Free energy of the spin-½ XY ferromagnet in a field on the quartz net with two types of bond at T = 2

The infinite quartz net has sites A, B and C in each cell (x,y,z). With a bare letter meaning cell 0, the bonds of type 1 are the translates of A–B(−1,0,0), A–C(−1,0,−1) and B–C; those of type 2 are the translates of A–B, A–C(0,−1,−1) and B–C(0,−1,0). Each site has Pauli matrices X, Y, Z, and H is the sum of −XᵢXⱼ − YᵢYⱼ over bonds of type 1, −(1/2) XᵢXⱼ − (1/2) YᵢYⱼ over bonds of type 2 and −Zᵢ over sites. Bound f = −T ln tr e^(−H/T) per site.

Bounds are rounded outwards (lower ones down, upper ones up). Gaps and their scale Δ come from the printed numbers, and Δ is rounded up.

Cover the lattice with copies of a tile of N sites. The product of their Gibbs states gives Nf ≤ −T ln tr e^(−H_tile/T) + ⟨cut bonds⟩ (Gibbs–Bogoliubov).

The tile 1 = B, 2 = C, 3 = A(1,0,0) has these levels, with Sᶻ = ΣZᵢ/2.
Sᶻ = ±1/2: on ↑↑↓, ↑↓↑, ↓↑↑, [0, 0, −2; 0, 0, −2; −2, −2, 0] gives −2√2, 0, 2√2
Sᶻ = ±3/2: 0
These are without the field, which adds −2 Sᶻ.
The trace is e^(1.914) + e^(3/2) + e^(0.91) + e^(1/2) + e^(−1/2) + … ≈ 16.785, and the cut bonds average zero, so f ≤ −1.8803.

These are the bounds from the tiles found to keep the most squared coupling, with times that leave out that search.
N | bonds kept | f ≤ | time
3 | 2 of 6 | −1.8803 | 0.01 s
6 | 5 of 12 | −1.9404 | 0.01 s
9 | 8 of 18 | −1.9605 | 0.04 s
12 | 11 of 24 | −1.9705 | 1 s

Now order the sites by z, then y, then x, then letter. Give each a shield, a few earlier sites, and let h be its bonds to earlier sites plus its field. By strong subadditivity, f is at least the mean over sites of ⟨h⟩ − T[S(site and shield) − S(shield)]. Each term alone is at least −T ln λmax(R), where R is e^(−h/T) traced over the site.
A has the earlier neighbours B(−1,0,0), C(−1,0,−1), C(0,−1,−1), and R has eigenvalues 2.367, 2.410, 3.021, 3.281, 3.446, 3.876, 5.384, 5.511. Its shield then grows by C(0,−1,0), C(0,0,−1).
B has the earlier neighbours A, C(0,−1,0), and R has eigenvalues 2.255, 2.483, 2.570, 2.798. Its shield then grows by C(0,0,−1), C(1,−1,−1), C(1,−1,0).
C has the earlier neighbour B, and R has eigenvalues 2.731, 2.910. Its shield then grows by C(1,−1,0), C(0,1,−1), C(−1,1,−1), C(1,0,−1).
So −(2/3) ln(5.511 × 2.798 × 2.910) gives f ≥ −2.54. The Markov entropy decomposition instead minimizes that mean over density matrices that agree wherever their images under H's symmetries overlap, with shields grown to k sites. Its gap to the best tiling's f ≤ −1.9705 is given relative to Δ = 0.768, the most that the best lower bound lets f lie below −T ln 2.
k | unknown averages | f ≥ | gap/Δ | time
1 | 42 | −2.3080 | 44% | 0.2 s
2 | 48 | −2.2729 | 39% | 0.3 s
3 | 100 | −2.2164 | 32% | 0.2 s
4 | 407 | −2.1773 | 27% | 0.9 s
5 | 1562 | −2.1542 | 24% | 10 s

These are some uncertified averages in the density matrices that attain those bounds, with a dash where none of them holds the sites.
average | k = 1 | k = 2 | k = 5
⟨XX⟩ on A, B(−1,0,0) | 0.466 | 0.468 | 0.409
⟨XX⟩ on A, B | 0.369 | 0.316 | 0.273
⟨Z⟩ on A | 0.266 | 0.272 | 0.291
⟨XX⟩ on B(−1,0,0), C(−1,0,−1) | 0.514 | 0.507 | 0.227
⟨XX⟩ on B(−1,0,0), C(0,−1,−1) | 0.465 | 0.359 | 0.215
⟨XX⟩ on C(−1,0,−1), C(0,−1,−1) | 0.465 | 0.278 | 0.182
⟨XX⟩ on A, C(0,−1,0) | 0.539 | 0.534 | 0.217
⟨XX⟩ on B, C(1,−1,0) | – | 0.391 | 0.219

With translations as the only lattice symmetry, k = 3 gives −2.2202. For comparison, the high-temperature series −T ln 2 − (7/4)T⁻¹ + (211/96)T⁻³ is no bound. It is set beside the bounds on f here.
T | k = 3 ≥ | tiles ≤ | series
8 | −5.785 | −5.719 | −5.760
4 | −3.235 | −3.106 | −3.176
2 | −2.217 | −1.970 | −1.987
1 | −1.975 | −1.557 | −0.245
1/2 | −1.978 | −1.431 | 13.737